Stark shift of methacrolein at 20 kV/cm

Treat methacrolein (SMILES C=C(C)C=O), with the dihedral C(also bonded to H and H)–C–C–O near 180°, as a rigid rotor with principal axes a, b and c, ignoring nuclear spin and any torsion or inversion (whose tunnelling can average away a component of a real dipole). Its calculated dipole (B3LYP/def2-SVPD) is 2.97 D along the a axis and 0.73 D along the b axis. With no angular momentum about the field, a state is a function of the field's direction n = (x, y, z) in the frame (a, b, c). In GHz, with its rounded rotational constants, a coupling of 0.5034 per D·kV/cm and L = −i n×∇ on the unit sphere,

H = 8.59 L_x² + 4.38 L_y² + 2.96 L_z² − 29.9x − 7.3y.

Bound its lowest eigenvalue E, and how well 20 kV/cm orients the dipole. All claims are about this model, not about experiment.

Bounds, including derived ones and any figure marked "at least", are rounded outwards (lower ones down, upper ones up), and the field term's minimum is rounded down. Gaps and percentages come from the printed bounds.

The field term alone gives E ≥ −30.7783. To use the kinetic energy, take Barta's bound E ≥ min Hψ/ψ with ψ = exp(k·n). The linear part of this local energy is (7.34k_x − 29.9)x + (11.55k_y − 7.3)y, when k_z = 0, and the rest is −8.59(n×k)_x² − 4.38(n×k)_y² − 2.96(n×k)_z². Cancelling the linear part, with k ≈ (4.07, 0.632, 0), proves E ≥ −76.2, worse than before. The better choice k = (1.6, 0.3, 0) has

Hψ/ψ ≈ −18.156x − 3.835y − 0.266x² + 2.842xy − 7.578y² − 11.986z².

Add 11.99(x² + y² + z² − 1), which is zero, and complete the squares:

11.72(x + 0.1212y − 0.7743)² + 4.24(y − 0.1928)² + 0.0041z² − 19.177.

Done in exact fractions, this gives E ≥ −19.18.

From above, k = (2, 0.4, 0) has |⟨n⟩| = coth 2|k| − 1/(2|k|) = 0.7554276, with |k| = 2.039608, and energy (0.7554276/2.039608)(3.67·2² + 5.775·0.4² − 29.9·2 − 7.3·0.4). Hence E ≤ −17.450.

For a convergent ladder, keep the spherical harmonics up to J, and within the rest replace the field term by its minimum, about −30.7783. That lowers H and leaves only shell J + 1 coupled; higher shells lie above 2.96(J + 2)(J + 3) − 30.7783. At J = 0 the coupled levels solve E = −29.9²/[3(−23.44 − E)] − 7.3²/[3(−19.23 − E)], the rest of shell 1 lies at −17.81, and the bound is the least of all these.

J | lower | Ritz (upper) | gap/|E| | time
0 | −33 | 0 | 188% | 5 ms
1 | −23.3 | −14.3 | 51% | 5 ms
2 | −17.90 | −17.19 | 4.1% | 6 ms
3 | −17.538 | −17.513 | 0.14% | 7 ms
4 | −17.52944 | −17.52894 | 0.0029% | 7 ms
5 | −17.529313 | −17.529307 | 3.4×10⁻⁵% | 8 ms
6 | −17.529312 | −17.529311 | 5.7×10⁻⁶% | 10 ms

So the exponentials miss E by 9.4% from below and 0.45% from above, and the ladder passes them at J = 2 and J = 3. Second-order perturbation theory, −(29.9²/7.34 + 7.3²/11.55)/3 = −42.1, is too low by at least 24. Harmonic libration about the field, with quanta 13.50 and 16.86, gives half their sum less 30.7783, or −15.6, too high by at least 1.9. Taken alone, the dipole along a gives [−17.007, −17.006] and the dipole along b gives [−1.4174, −1.4173]; their sum is too low by at least 0.89.

E is concave in the field, and its slope against the relative field is −√(29.9² + 7.3²)⟨cos⟩, for the angle between dipole and field. At 19.8 and 20.2 kV/cm it is at least −17.29822 and −17.7608, against at most −17.52931 midway. So (−17.29822 + 17.52931)/0.01 ≤ √(29.9² + 7.3²)⟨cos⟩ ≤ (−17.52931 + 17.7608)/0.01, and for methacrolein ⟨cos⟩ lies in [0.7508, 0.7522]. The last Ritz state has ⟨n⟩ = (0.739, 0.142, 0), uncertified, for a dipole along (0.971, 0.237, 0). The next eigenvalue of this H, 7.34 above E without a field, lies in [0.8522062, 0.8522073] by the last row's matrices, which is 18.3815 to 18.3816 above it.

Gaps and ratios use the printed bounds unless stated. Intermediate decimals and uncertified values are each rounded from full precision. The comparisons with E use the table's best bounds, which are tighter than the worked exponentials'.